Building a superpotential for a sum of two powers, one function at a time

In the continuum in three dimensions, H = −∇² + V(r) (ħ = 1, mass ½), with V(r) = r^(5/2) + r. Bound the lowest level E with ℓ = 0 and with ℓ = 1 by factorizing H. Errors are relative to the kinetic energy.

Bounds are rounded outwards (lower ones down, upper ones up). Errors come from the printed numbers, unless stated otherwise; those marked "under" are worst cases, rounded up.

For ℓ = 0 and any φ(r), let A = d/dr − 1/r + φ. On reduced radial functions H = A†A + L, where L = V + φ′ + 2φ/r − φ², so E ≥ inf L (Barta), as A†A ≥ 0. If the solution of Au = 0 has a finite norm and energy, it gives the upper bound ⟨L⟩. Maximizing inf L is a convex problem. Of 34 candidate terms, each step adds the one that does best and can be rounded and proved in interval arithmetic, with near ties going to the shorter formula. A few of the others, picked by rank, are compared with it, using unrounded and uncertified optima. The tables give each step's bounds, L at a few radii, and the time to round and prove the lower bound. Errors are measured from the middle of the node count's interval.

1. Alone, r leaves an error of 6.1%. Using r/√(4 + r²) instead would make it 2.6 times as large, and using r/(4 + r²) instead would make it 4.8 times as large. With φ = 1.375r, L = 4.125 + r − 1.890625r² + r^(5/2) ≥ 4.12, tightest at r ≈ 0 and 1.6. Here u = r exp(−0.6875r²).
2. Adding r e^(−5r) removes 77% of the error. That gain would be 97% as large with e^(−2r), 95% with 1/√r and 75% with r^(5/4). With φ = 1.33r + 0.13r e^(−5r), L = 3.99 + r − 1.7689r² + r^(5/2) + 0.39e^(−5r) − 0.65r e^(−5r) − 0.3458r²e^(−5r) − 0.0169r²e^(−10r) ≥ 4.215, tightest at r ≈ 0.32 and 1.1. Here u = r exp(−0.665r² + 0.0052e^(−5r) + 0.026r e^(−5r)).
3. Adding r e^(−0.25r²) removes 50% of the error. That gain would be 97% as large with r/√(4 + r²), under 1% with √(1 + r) and under 1% with a constant. With φ = 1.39r + 0.3r e^(−5r) − 0.063r e^(−0.25r²), L = 4.17 + r − 1.9321r² + r^(5/2) − 0.189e^(−0.25r²) + 0.20664r²e^(−0.25r²) − 0.003969r²e^(−0.5r²) + 0.9e^(−5r) − 1.5r e^(−5r) − 0.834r²e^(−5r) + 0.0378r²e^(−r(5 + 0.25r)) − 0.09r²e^(−10r) ≥ 4.229, tightest at r ≈ 0.49 and 1.4.
4. Adding r e^(−r) removes 91% of the error. That gain would be 98% as large with r/(1 + r²). With φ = 1.426r + 0.03r e^(−5r) − 0.1686r e^(−0.25r²) + 0.1297r e^(−r), φ′ = 1.426 + 0.03(1 − 5r)e^(−5r) + 0.0843(r² − 2)e^(−0.25r²) + 0.1297(1 − r)e^(−r) and L ≥ 4.2418, tightest at r ≈ 0.82 and 1.6.
5. Adding r e^(−0.5r) removes 94% of the error. That gain would be 57% as large with r/√(4 + r²). With φ = 1.608r + 0.019r e^(−5r) + 0.0605r e^(−0.25r²) + 0.6215r e^(−r) − 0.891543r e^(−0.5r), φ′ = 1.608 + 0.019(1 − 5r)e^(−5r) + 0.03025(2 − r²)e^(−0.25r²) + 0.6215(1 − r)e^(−r) + 0.4457715(r − 2)e^(−0.5r) and L ≥ 4.242927, tightest at r ≈ 0.40, 1.1 and 1.9.

A validated node count gives 4.24300053 < E < 4.24300054, with a kinetic energy near 2.03.
step | lower | error | upper | error | L(0.2) | L(0.54) | L(0.94) | L(1.4) | L(2) | time
1 | 4.12 | 6.1% | 4.24367 | 0.033% | 4.27 | 4.33 | 4.25 | 4.14 | 4.22 | 10 ms
2 | 4.215 | 1.4% | 4.2441 | 0.054% | 4.228 | 4.224 | 4.219 | 4.241 | 4.571 | 40 ms
3 | 4.229 | 0.69% | 4.243097 | 0.0048% | 4.340 | 4.230 | 4.241 | 4.229 | 4.331 | 80 ms
4 | 4.2418 | 0.059% | 4.2430081 | 0.00037% | 4.2421 | 4.2425 | 4.2420 | 4.2424 | 4.2559 | 0.1 s
5 | 4.242927 | 0.0036% | 4.243000541 | under 6×10⁻⁷% | 4.243837 | 4.242990 | 4.242941 | 4.242975 | 4.242967 | 0.2 s

Refitting without one term multiplies the final unrounded error by 130 (r), 51 (r e^(−5r)), 4.1 (r e^(−0.25r²)), 19 (r e^(−r)) and 15 (r e^(−0.5r)). At step 5 the dual optimum (uncertified), the lowest-energy distribution that these terms can't rule out, puts probabilities 0.2457, 0.6582 and 0.0961 at r ≈ 0.4016, 1.046 and 1.899. Its ⟨r⟩ ≈ 0.970 and ⟨V⟩ ≈ 2.21 compare with the true 0.970 and 2.21.

For ℓ = 1, L = V + φ′ + 4φ/r − φ².

1. Alone, r leaves an error of 2.4%. Using r/√(25 + r²) instead would make it 1.9 times as large, and using r/(25 + r²) instead would make it 3.0 times as large. With φ = 1.375r, L = 6.875 + r − 1.890625r² + r^(5/2) ≥ 6.873, tightest at r ≈ 0 and 1.6. Here u = r² exp(−0.6875r²).
2. Adding 1/r removes 27% of the error. That gain would be 99.8% as large with r e^(−4r²). With φ = 1.35r + 0.0003/r, L = 0.00089991/r² + 6.74919 + r − 1.8225r² + r^(5/2) ≥ 6.895, tightest at r ≈ 1.3. Here u = r^(1.9997) exp(−0.675r²).
3. Adding r/(25 + r²) removes 96% of the error. That gain would be 91% as large with r/√(25 + r²). With φ = 1.816r + 0.006/r − 12.246r/(25 + r²), L = 0.017964/r² + 9.058208 + r − 3.297856r² + r^(5/2) − 61.083048/(25 + r²) + 44.477472r²/(25 + r²) − 125.472516r²/(25 + r²)² ≥ 6.9521, tightest at r ≈ 0.60 and 1.4.

A validated node count gives 6.95443894 < E < 6.95443895, with a kinetic energy near 3.44.
step | lower | error | upper | error | L(0.4) | L(0.86) | L(1.3) | L(1.7) | L(2) | time
1 | 6.873 | 2.4% | 6.95516 | 0.021% | 7.074 | 7.023 | 6.907 | 6.879 | 6.969 | 10 ms
2 | 6.895 | 1.7% | 6.9564 | 0.057% | 6.964 | 6.948 | 6.897 | 6.951 | 7.116 | 50 ms
3 | 6.9521 | 0.068% | 6.9544408 | 0.000054% | 6.9674 | 6.9541 | 6.9524 | 6.9542 | 6.9599 | 70 ms

At step 3 the dual optimum (uncertified), the lowest-energy distribution that these terms can't rule out, puts probabilities 0.1790, 0.8132 and 0.0078 at r ≈ 0.5935, 1.425 and 3.683. Its ⟨r⟩ ≈ 1.29 and ⟨V⟩ ≈ 3.52 compare with the true 1.28 and 3.52.

These factorizations alone put the excitation energy between 2.7090 and 2.7116.